Checking a proposed bound for the transverse-field Ising model on a graph of five sites and five bonds

Each site has a spin ½ with Pauli matrices X, Y, Z, and a string is a product of these. A bound on the lowest eigenvalue E₀ is claimed by adding the numbered lines. Is the proof sound, and is the claim true?
  (a) H = 2Z₁Z₂ + 2Z₁Z₃ + 2Z₂Z₃ + 2Z₃Z₄ + 2Z₄Z₅ − 3X₁ − 3X₂ − 3X₃ − 3X₄ − 3X₅
    (1) 2Z₁Z₂ + 2Z₁Z₃ + 2Z₂Z₃ ≥ −2, as the strings commute, and their product keeps the three terms from all being negative
    (2) −X₁ ≥ −1
    (3) −3X₂ ≥ −3
    (4) −3X₃ ≥ −3
    (5) −3X₄ + 2Z₃Z₄ ≥ −√13, as these anticommute
    (6) −3X₅ + 2Z₄Z₅ ≥ −√13, as these anticommute
    Claim: E₀ ≥ −9 − 2√13
  (b) H = −3Z₁Z₂ − Z₁Z₃ − Z₂Z₃ − Z₃Z₄ − Z₄Z₅ − 3X₁ − 3X₂ − 2X₃ − X₄ − X₅
    (1) −3X₁ − 3Z₁Z₂ ≥ −3√2, as these anticommute
    (2) −3X₂ ≥ −3
    (3) −2X₃ − Z₁Z₃ ≥ −√5, as these anticommute
    (4) −X₄ − Z₃Z₄ ≥ −√2, as these anticommute
    (5) −X₅ − Z₄Z₅ ≥ −√2, as these anticommute
    Claim: E₀ ≥ −3 − 5√2 − √5

Proved bounds are rounded outwards (lower ones down, upper ones up). Percentages come from the rounded numbers as printed.

(a) Line by line:
(1) (Z₁Z₂)(Z₁Z₃) = Z₂Z₃, so when the first two terms are negative the third is positive. The cheapest term to give up leaves −2.
(2) (−X₁)² = 1, so the minimum is −1.
(3) (−3X₂)² = 9, so the minimum is −3.
(4) (−3X₃)² = 9, so the minimum is −3.
(5) (−3X₄ + 2Z₃Z₄)² = 13, so the minimum is −√13.
(6) (−3X₅ + 2Z₄Z₅)² = 13, so the minimum is −√13.
The left sides add up to H − (−2X₁), not to H. With the missing term bounded by its size, the argument proves only E₀ ≥ −2 − 1 − 3 − 3 − √13 − √13 − 2 = −11 − 2√13 ≥ −18.2112, against the claimed −9 − 2√13 ≈ −16.2111.

For an upper bound, start from the state with X₁ = X₂ = X₃ = X₄ = X₅ = 1. With c = cos θ and s = sin θ, U = exp(iθG/2) has U†PU = cP + i·sPG if P anticommutes with G. Apply U in turn for
  G = Z₄Y₅, c₁ = 24/25, s₁ = −7/25
  G = Y₃Z₄, c₂ = 24/25, s₂ = −7/25
  G = Y₂Z₃, c₃ = 24/25, s₃ = −7/25
  G = Z₁Y₂, c₄ = 24/25, s₄ = −7/25
Only products of the fixed strings have nonzero means in the starting state, so ⟨Z₁Z₂⟩ = c₃s₄ = −168/625, ⟨Z₁Z₃⟩ = 0, ⟨Z₂Z₃⟩ = s₃c₄ = −168/625, ⟨Z₃Z₄⟩ = s₂ = −7/25, ⟨Z₄Z₅⟩ = s₁ = −7/25, ⟨X₁⟩ = c₄ = 24/25, ⟨X₂⟩ = c₃c₄ = 576/625, ⟨X₃⟩ = c₂c₃ = 576/625, ⟨X₄⟩ = c₁c₂ = 576/625, ⟨X₅⟩ = c₁ = 24/25. This gives ⟨H⟩ = 2·(−168/625) + 2·(−168/625) + 2·(−7/25) + 2·(−7/25) − 3·(24/25) − 3·(576/625) − 3·(576/625) − 3·(576/625) − 3·(24/25) = −16.2496. That is below the claimed bound, so the claim is false.

Hence −18.2112 ≤ E₀ ≤ −16.2496, a gap of 12% of the trial energy's depth below the spectrum's mean (at 0). Numerically (uncertified) E₀ ≈ −16.4008, so the lower bound has 92% of the slack.

(b) Line by line:
(1) (−3X₁ − 3Z₁Z₂)² = 18, so the minimum is −3√2.
(2) (−3X₂)² = 9, so the minimum is −3.
(3) (−2X₃ − Z₁Z₃)² = 5, so the minimum is −√5.
(4) (−X₄ − Z₃Z₄)² = 2, so the minimum is −√2.
(5) (−X₅ − Z₄Z₅)² = 2, so the minimum is −√2.
The left sides add up to H − (−Z₂Z₃), not to H. With the missing term bounded by its size, the argument proves only E₀ ≥ −3√2 − 3 − √5 − √2 − √2 − 1 = −4 − 5√2 − √5 ≥ −13.3072, against the claimed −3 − 5√2 − √5 ≈ −12.3071.

For an upper bound, take these blocks side by side (unnormalized, with Z = 1 on ↑):
  7|↑↑↑⟩ + 4|↑↑↓⟩ + 3|↑↓↑⟩ + 3|↑↓↓⟩ + 3|↓↑↑⟩ + 3|↓↑↓⟩ + 4|↓↓↑⟩ + 6|↓↓↓⟩ on sites 1, 2 and 3, with ⟨X₁⟩ = ⟨X₂⟩ = 14/17, ⟨X₃⟩ = 140/153, ⟨Z₃⟩ = 13/153, ⟨Z₁Z₂⟩ = 9/17, ⟨Z₁Z₃⟩ = ⟨Z₂Z₃⟩ = 53/153
  3|↑↑⟩ + 2|↑↓⟩ + 2|↓↑⟩ + 3|↓↓⟩ on sites 4 and 5, with ⟨X₄⟩ = ⟨X₅⟩ = 12/13, ⟨Z₄⟩ = 0, ⟨Z₄Z₅⟩ = 5/13
A term's mean is the product of its parts' means in the blocks. This gives ⟨H⟩ = −3·(9/17) − 53/153 − 53/153 − 5/13 − 3·(14/17) − 3·(14/17) − 2·(140/153) − 12/13 − 12/13 ≤ −11.2830. That does not contradict the claim.

On any set of mutually anticommuting strings P, Σ⟨P⟩² ≤ 1, because the operator Σ⟨P⟩P has the mean Σ⟨P⟩² and squares to that same number. These inequalities can be added with weights. The weighted sets
  5 × {Z₁Z₂, X₁}
  3 × {Z₁Z₂, X₂}
  1 × {Z₁Z₃, X₁}
  2 × {Z₁Z₃, X₃}
  3 × {Z₂Z₃, X₂}
  2 × {Z₃Z₄, X₃}
  1 × {Z₃Z₄, X₄}
  1 × {Z₄Z₅, X₄}
  2 × {Z₄Z₅, X₅}
add up to 8⟨Z₁Z₂⟩² + 3⟨Z₁Z₃⟩² + 3⟨Z₂Z₃⟩² + 3⟨Z₃Z₄⟩² + 3⟨Z₄Z₅⟩² + 6⟨X₁⟩² + 6⟨X₂⟩² + 4⟨X₃⟩² + 2⟨X₄⟩² + 2⟨X₅⟩² ≤ 20. By Cauchy–Schwarz, with each squared coupling divided by its coefficient in that sum,
  ⟨H⟩² ≤ 20·(9/8 + 1/3 + 1/3 + 1/3 + 1/3 + 9/6 + 9/6 + 4/4 + 1/2 + 1/2) = 895/6,
so E₀ ≥ −12.2134. The claim is true, though its proof was not sound.

Hence −12.2134 ≤ E₀ ≤ −11.2830, a gap of 8.2% of the trial energy's depth below the spectrum's mean (at 0). Numerically E₀ ≈ −11.5034, so the lower bound has 76% of the slack.